Relaxation of a shock in a biased exclusion process with up to 2 particles a site

A particle hops from a site with a to a neighbour with b at rate u(a)v(b) times 4/5 to the right and 1/5 to the left, where u(1…2) = 1, 3 and v(0…1) = 3, 2. Detailed balance makes minus the generator similar to a symmetric H = Σhᵢ on the infinite chain. Bound Δ, the infimum of its positive spectrum over finite changes to the empty chain, the full chain and the kink that is empty on the left and full on the right.

All bounds are rounded outwards (lower ones down, upper ones up). The percentage width comes from the printed bounds, as does the percentage after “more than”, which is rounded up.

By occupations, minus the generator has these nonzero blocks on one bond:
01 10: [[3,−3], [−12,12]]/5, eigenvalues 0, 3
02 11 20: [[9,−9,0], [−8,10,−2], [0,−36,36]]/5, characteristic polynomial x(5x² − 55x + 126), eigenvalues 0, (55 − √505)/10, (55 + √505)/10
12 21: [[6,−6], [−24,24]]/5, eigenvalues 0, 6
The largest eigenvalue of any block is at most 39/5. The slowest blocks on two bonds are
001 010 100: [[3,−3,0], [−12,15,−3], [0,−12,12]]/5, eigenvalues 0, 9/5, 21/5
002 011 020 101 110 200: [[9,−9,0,0,0,0], [−8,13,−2,−3,0,0], [0,−36,45,0,−9,0], [0,−12,0,15,−3,0], [0,0,−8,−12,22,−2], [0,0,0,0,−36,36]]/5, eigenvalues 0, 1.94, 3.78, 4.39, 7.79, …
012 021 102 111 120 201 210: [[9,−6,−3,0,0,0,0], [−24,33,0,−9,0,0,0], [−12,0,21,−9,0,0,0], [0,−8,−8,20,−2,−2,0], [0,0,0,−36,42,0,−6], [0,0,0,−36,0,39,−3], [0,0,0,0,−24,−12,36]]/5, eigenvalues 0, 2.20, 4.64, 5.74, 7.86, …
022 112 121 202 211 220: [[9,−9,0,0,0,0], [−8,16,−6,−2,0,0], [0,−24,30,0,−6,0], [0,−36,0,45,−9,0], [0,0,−24,−8,34,−2], [0,0,0,0,−36,36]]/5, eigenvalues 0, 2.50, 4.89, 7.17, 8.29, …
122 212 221: [[6,−6,0], [−24,30,−6], [0,−24,24]]/5, eigenvalues 0, 18/5, 42/5

Upper bounds. A lone particle or hole has the band w(1 − (4/5)cos k), with w = 3 or 6, so Δ ≤ 3/5. A kink's sector has exactly one zero mode, so by min–max the second level of any truncation is at least Δ. The configurations …00122…, …001022…, …002122…, …0010022…, …0011122…, …0022122… give [[9,−3,−6,0,0,0], [−12,24,0,−3,−9,0], [−24,0,39,0,−9,−6], [0,−12,0,24,0,0], [0,−8,−8,0,29,0], [0,0,−24,0,0,39]]/5, whose lowest level is about 0.320 and whose second is at most 3.41. A droplet, a few particles in the empty chain or holes in the full one, has no zero mode, so its first level counts. It is taken up to translation, at k = 0. Keeping more and more configurations:
sector of | configurations kept | Δ ≤ | seconds, including any abandoned larger truncations
…0022… | 5, 19, 147 | 3.24, 1.87, 0.952 | 0.8
…00122… | 6, 22, 164 | 3.41, 1.80, 0.930 | 0.8
…00200… | 3, 5, 9, 15, 31 | 1.95, 1.44, 1.27, 1.22, 1.21 | 0.05
…002100… | 8, 19, 53, 134, 526 | 2.78, 2.15, 1.89, 1.82, 1.80 | 1
…22022… | 3, 5, 9, 15, 31 | 3.32, 2.52, 2.30, 2.26, 2.26 | 0.04
…220122… | 8, 19, 53, 134, 526 | 4.13, 3.35, 3.13, 3.10, 3.10 | 1

Lower bounds. Let εₘ be the least nonzero level of m consecutive terms with open ends. Terms more than 1 apart commute, so their products are ≥ 0, and ‖h‖ ≤ 39/5. Squaring the block and adding its translates, as Knabe did, then gives Δ ≥ (mεₘ − 39/5)/(m − 1), which no length below makes positive. Gosset and Mozgunov's weights j(m + 1 − j) on the terms give (28/27)(ε₆ − 117/140) at m = 6. More flexibly, a semidefinite program makes Σᵢⱼhᵢhⱼ/(m − |i − j|) − γΣhᵢ/m + Y⊗1 − 1⊗Y ≥ 0 on the block, where Y acts on the excited states of m − 1 terms, within each class of strings that they connect. Over all translates Y cancels and only distant products are missing, so H² ≥ γH and Δ ≥ γ.
m | largest matrix | εₘ ≥ | particles in it | Gosset–Mozgunov | unknowns in Y | γ | seconds
2 | 7 | 9/5 | 1 | none | 5 | 0.599999 | 0.04
3 | 19 | 1.302 | 1 | none | – | not run | 0.01
4 | 51 | 1.058 | 1 | none | – | not run | 0.02
5 | 141 | 0.9215 | 1 | none | – | not run | 0.05
6 | 393 | 0.8376 | 1 | 0.00195 | – | not run | 0.5

At m = 2, setting Y = 0 costs under 0.1% of γ.

So 0.599999 ≤ Δ ≤ 3/5, a width of under 0.001% of the upper bound. No kink or droplet has a positive level more than 0.00017% below the lower of the lone particle's and hole's bands.